Quantum Max Cut on a graph with 9 vertices and 18 edges

On 9 qubits, hᵢⱼ = (1 − SWAPᵢⱼ)/2 projects on a singlet. Bound the top eigenvalue λ of Σ hᵢⱼ over the 18 edges 1–2, 1–5, 1–7, 2–3, 2–5, 2–8, 3–4, 3–6, 4–5, 4–6, 4–9, 5–6, 5–8, 6–7, 6–8, 7–8, 7–9, 8–9.

Bounds are rounded outwards (lower ones down, upper ones up). Percentages come from the printed bounds, and the share of λ that the matching achieves is rounded down.

Any state's score bounds λ from below. A maximum cut, {1,3,6,8,9} | {2,4,5,7}, misses 2–5, 3–6, 4–5, 6–8, 8–9, and scores 13/2 as a product state. Singlets on the matching 1–7, 2–8, 3–6, 4–9 leave 1/4 on the other edges, and score 4 + 14/4 = 7.5.

From above, a star of d edges has Σh ≤ (d+1)/2, so the positive parts of 2⟨h⟩ − 1 form a fractional matching. Its dual, yᵢ + yⱼ ≥ 1 with y = 1/2 on every vertex, gives λ ≤ (18 + 4.5)/2 = 11.25.

Squares of Hermitian operators are nonnegative, and expand by h² = h and {hᵢⱼ, hᵢₖ} = (hᵢⱼ + hᵢₖ − hⱼₖ)/2. Images are under the 3 symmetries generated by (1 3 9)(2 4 7)(5 6 8).
  (7 − 3h₁₂ − 4(h₁₅ + h₁₇))² = 49 − 21h₁₂ − 26(h₁₅ + h₁₇) − 6(h₂₅ + h₂₇) − 8h₅₇, weight 2, 3 images
  (9 − 4(h₁₂ + h₂₃ + h₂₅ + h₂₈))² = 81 − 32(h₁₂ + h₂₃ + h₂₅ + h₂₈) − 8(h₁₃ + h₁₅ + h₁₈ + h₃₅ + h₃₈ + h₅₈), weight 2, 3 images
  (5 − 2(h₁₅ + h₄₅ + h₅₆ + h₅₈) − h₂₅)² = 25 − 9(h₁₅ + h₄₅ + h₅₆ + h₅₈) − 5h₂₅ − (h₁₂ + h₂₄ + h₂₆ + h₂₈) − 2(h₁₄ + h₁₆ + h₁₈ + h₄₆ + h₄₈ + h₆₈), weight 5, 3 images
  (3 − 2(h₁₂ + h₁₅ + h₂₅))² = 9 − 6(h₁₂ + h₁₅ + h₂₅), weight 1, 3 images
The weighted sum is ≥ 0, with constant 3×2×49 + 3×2×81 + 3×5×25 + 3×9 = 1182. Dropping non-edges, each coefficient of −h should reach 117:
  1–2, 3–4, 7–9: 2×21 + 2×32 + 5×1 + 6 = 117
  1–5, 3–6, 8–9: 2×26 + 2×8 + 5×9 + 6 = 119
  1–7, 2–3, 4–9: 2×26 + 2×32 = 116, short by 1 each
  2–5, 4–6, 7–8: 2×6 + 2×32 + 5×5 + 5×2 + 6 = 117
  2–8, 4–5, 6–7: 2×32 + 5×1 + 5×9 = 114, short by 3 each
  5–6, 5–8, 6–8: 2×8 + 2×5×9 + 5×2 = 116, short by 1 each
Since h ≤ 1, λ ≤ (1182 + 15)/117 < 10.2308.

Diagonalization certifies 8.89585 ≤ λ ≤ 8.89586. Measured from the lower end, the stars are 26% off and these squares 15%. At level k of a hierarchy, a semidefinite program finds the best sum of squares of degree-k polynomials in Paulis or swaps:
  Pauli level 1 (12 moments): λ ≤ 12.0938, 36% off
  swap level 1 (138 moments): λ ≤ 9.3461, 5.1% off
  Pauli level 2 (138 moments, 0.1 s): λ ≤ 9.2494, 4.0% off
  swap level 1 plus products of two edges (558 moments, 1 s): λ ≤ 8.89586, <0.001% off

Uncertified ⟨h⟩ at swap level 1 (in brackets, one of several top eigenstates, symmetrized), for one edge of each symmetry class: 0.47 (0.42) on 1–2, 0.58 (0.52) on 1–5, 0.71 (0.69) on 1–7, 0.34 (0.34) on 2–5, 0.56 (0.56) on 2–8, 0.45 (0.44) on 5–6. The relaxation puts 12.304 on the 36 pairs within {1…9}, where a total spin ≥ 1/2 allows (9 − 1)(9 + 3)/8 = 12. That constraint alone gives 9.1960, closing 33% of the gap.

Total spin 9/2 scores 0. For each lower total spin S, the top eigenvalue, and its bound from swap level 1 with ⟨hS²⟩ = S(S+1)⟨h⟩ imposed:
  S = 7/2, irrep [8,1], dimension 9 − 1 = 8: x/2 ≈ 3.396, where x² − 9x + 15 = 0; bound 3.453
  S = 5/2, irrep [7,2], dimension 36 − 9 = 27: 5.945; bound 6.176
  S = 3/2, irrep [6,3], dimension 84 − 36 = 48: 7.794; bound 8.094
  S = 1/2, irrep [5,4], dimension 126 − 84 = 42: 8.896; bound 9.193
Only S = 1/2 has a bound reaching λ.

By the printed squares alone, the matching achieves 7.5/10.2308 ≥ 73.3% of λ.